A sum of squares for a p-wave superconductor on an open chain of four sites

The c are fermion operators, and n = c†c. The number of particles is free. Enclose the lowest eigenvalue E₀ of
  (a) H = n₂ + n₃ + (c₂c₁ + c₃c₂ + c₄c₃ − c†₁c₂ − 3c†₂c₃ − c†₃c₄ + h.c.)
  (b) H = n₁ − 2n₂ − 2n₃ + n₄ + (2c₂c₁ + 2c₃c₂ + 2c₄c₃ − 2c†₁c₂ − 2c†₂c₃ − 2c†₃c₄ + h.c.)

Bounds are rounded outwards (lower ones down, upper ones up). Unless stated otherwise, percentages come from the rounded numbers as printed.

(a) The aim is to write the energy as a constant plus squares A†A, whose means cannot be negative. H is unchanged by complex conjugation. Average the ground state over the group that this generates, and write ≃ between operators that then have equal means. Then H ≃ n₂ + n₃ + 2c₂c₁ + 2c₃c₂ + 2c₄c₃ − 2c†₁c₂ − 6c†₂c₃ − 2c†₃c₄. Take
  A₁ = 2c₂ − 7c₃ + 5c₄ − 2c†₂ − 5c†₃ − 5c†₄
    A₁†A₁ = 54 + 24n₃ − (24c₃c₂ − 60c₄c₃ + 24c†₂c₃ + 60c†₃c₄ + h.c.) ≃ 54 + 24n₃ − 48c₃c₂ + 120c₄c₃ − 48c†₂c₃ − 120c†₃c₄
  A₂ = 8c₁ − 8c₂ + 8c†₁ + 12c†₂ + 7c†₃
    A₂†A₂ = 257 − 80n₂ − 49n₃ + (160c₂c₁ + 56c₃c₁ − 56c₃c₂ − 160c†₁c₂ − 56c†₁c₃ − 84c†₂c₃ + h.c.) ≃ 257 − 80n₂ − 49n₃ + 320c₂c₁ + 112c₃c₁ − 112c₃c₂ − 320c†₁c₂ − 112c†₁c₃ − 168c†₂c₃
  A₃ = c₁ − 9c₂ + 8c₃ + c†₁ − 4c†₂ − 5c†₃
    A₃†A₃ = 42 + 65n₂ + 39n₃ + (5c₂c₁ − 13c₃c₁ + 77c₃c₂ − 5c†₁c₂ + 13c†₁c₃ − 92c†₂c₃ + h.c.) ≃ 42 + 65n₂ + 39n₃ + 10c₂c₁ − 26c₃c₁ + 154c₃c₂ − 10c†₁c₂ + 26c†₁c₃ − 184c†₂c₃
Let W = 3A₁†A₁ + A₂†A₂ + 4A₃†A₃, and compare it with the energy term by term:
operator | coefficient in W | in 180H
c†₁c₂ | −320 + 4·(−10) = −360 | −360
c†₂c₃ | 3·(−48) − 168 + 4·(−184) = −1048 | −1080
c†₃c₄ | 3·(−120) = −360 | −360
c₂c₁ | 320 + 4·10 = 360 | 360
c₃c₂ | 3·(−48) − 112 + 4·154 = 360 | 360
c₄c₃ | 3·120 = 360 | 360
n₂ | −80 + 4·65 = 180 | 180
n₃ | 3·24 − 49 + 4·39 = 179 | 180
c₃c₁ | 112 + 4·(−26) = 8 | 0
c†₁c₃ | −112 + 4·26 = −8 | 0
1 | 3·54 + 257 + 4·42 = 587 | 0
So 180H ≃ W − 587 + n₃ − 8c₃c₁ + 8c†₁c₃ − 32c†₂c₃. As ⟨W⟩ ≥ 0 and products of n's have means in [0, 1] and the other terms in [−½, ½], E₀ ≥ (−587 − 4 − 4 − 16)/180 = −611/180 ≥ −3.3945.

For an upper bound, take the state (unnormalized; a ket lists its sites' occupations, and its own creation operators stand in the order of those sites):
  3|1000⟩ + 4|0100⟩ + 4|0010⟩ + 3|0001⟩ − 2|1110⟩ − 4|1101⟩ − 4|1011⟩ − 2|0111⟩ on sites 1, 2, 3 and 4, with ⟨c†₁c₂⟩ = ⟨c†₃c₄⟩ = 2/9, ⟨c†₂c₃⟩ = 16/45, ⟨c₂c₁⟩ = ⟨c₄c₃⟩ = −2/9, ⟨c₃c₂⟩ = −2/15, ⟨n₂⟩ = ⟨n₃⟩ = 4/9
This gives −4·(2/9) − 6·(16/45) = −136/45 from the hopping, 4·(−2/9) + 2·(−2/15) = −52/45 from the pairing and 2·(4/9) = 8/9 from the site terms. So ⟨H⟩ = −148/45 ≤ −3.2888.

Hence −3.3945 ≤ E₀ ≤ −3.2888, a gap of 2.5% of the energy that the trial state gains by hopping and pairing (4.178). Numerically (uncertified) E₀ ≈ −3.2899, so the lower bound has 99% of the slack. Of the unrounded lower bound's slack in the ground state, in shares rounded to add up, the squares in turn hold 9%, 15%, 2%, and the leftover terms 74%.

(b) Average as before. Then H ≃ n₁ − 2n₂ − 2n₃ + n₄ + 4c₂c₁ + 4c₃c₂ + 4c₄c₃ − 4c†₁c₂ − 4c†₂c₃ − 4c†₃c₄. Take
  A₁ = 3c₁ − 2c₃ + 2c†₁ + 6c†₂ + 3c†₃
    A₁†A₁ = 49 + 5n₁ − 36n₂ − 5n₃ + (18c₂c₁ + 13c₃c₁ + 12c₃c₂ − 12c†₁c₂ − 12c†₁c₃ − 18c†₂c₃ + h.c.) ≃ 49 + 5n₁ − 36n₂ − 5n₃ + 36c₂c₁ + 26c₃c₁ + 24c₃c₂ − 24c†₁c₂ − 24c†₁c₃ − 36c†₂c₃
  A₂ = 2c₃ − 3c₄ + 3c†₃ + 2c†₄
    A₂†A₂ = 13 − 5n₃ + 5n₄ + (13c₄c₃ − 12c†₃c₄ + h.c.) ≃ 13 − 5n₃ + 5n₄ + 26c₄c₃ − 24c†₃c₄
  A₃ = 5c₁ − 6c₂ + 3c₃ + 3c†₁ − 6c†₃
    A₃†A₃ = 45 + 16n₁ + 36n₂ − 27n₃ + (18c₂c₁ − 39c₃c₁ + 36c₃c₂ − 30c†₁c₂ + 33c†₁c₃ − 18c†₂c₃ + h.c.) ≃ 45 + 16n₁ + 36n₂ − 27n₃ + 36c₂c₁ − 78c₃c₁ + 72c₃c₂ − 60c†₁c₂ + 66c†₁c₃ − 36c†₂c₃
Let W = 6A₁†A₁ + 11A₂†A₂ + 2A₃†A₃:
operator | in W | in 72H
c†₁c₂ | 6·(−24) + 2·(−60) = −264 | −288
c†₂c₃ | 6·(−36) + 2·(−36) = −288 | −288
c†₃c₄ | 11·(−24) = −264 | −288
c₂c₁ | 6·36 + 2·36 = 288 | 288
c₃c₂ | 6·24 + 2·72 = 288 | 288
c₄c₃ | 11·26 = 286 | 288
n₁ | 6·5 + 2·16 = 62 | 72
n₂ | 6·(−36) + 2·36 = −144 | −144
n₃ | 6·(−5) + 11·(−5) + 2·(−27) = −139 | −144
n₄ | 11·5 = 55 | 72
c†₁c₃ | 6·(−24) + 2·66 = −12 | 0
c₃c₁ | 6·26 + 2·(−78) = 0 | 0
1 | 6·49 + 11·13 + 2·45 = 527 | 0
So 72H ≃ W − 527 + 10n₁ − 5n₃ + 17n₄ + 2c₄c₃ − 24c†₁c₂ + 12c†₁c₃ − 24c†₃c₄. Thus E₀ ≥ (−527 − 5 − 1 − 12 − 6 − 12)/72 = −563/72 ≥ −7.8195.

For an upper bound, take the state:
  3|0000⟩ − 3|1100⟩ − 3|1010⟩ − 2|1001⟩ − 5|0110⟩ − 3|0101⟩ − 3|0011⟩ + 3|1111⟩ on sites 1, 2, 3 and 4, with ⟨c†₁c₂⟩ = ⟨c†₃c₄⟩ = 21/83, ⟨c†₂c₃⟩ = 18/83, ⟨c₂c₁⟩ = ⟨c₄c₃⟩ = −18/83, ⟨c₃c₂⟩ = −21/83, ⟨n₁⟩ = ⟨n₄⟩ = 31/83, ⟨n₂⟩ = ⟨n₃⟩ = 52/83
This gives −8·(21/83) − 4·(18/83) = −240/83 from the hopping, 8·(−18/83) + 4·(−21/83) = −228/83 from the pairing and 2·(31/83) − 4·(52/83) = −146/83 from the site terms. So ⟨H⟩ = −614/83 ≤ −7.3975.

Hence −7.8195 ≤ E₀ ≤ −7.3975, a gap of 7.5% of the energy that the trial state gains by hopping and pairing (5.639). Numerically E₀ ≈ −7.4139, so the lower bound has 96% of the slack. The squares hold 1%, 2%, 4%, and the leftover terms 93%.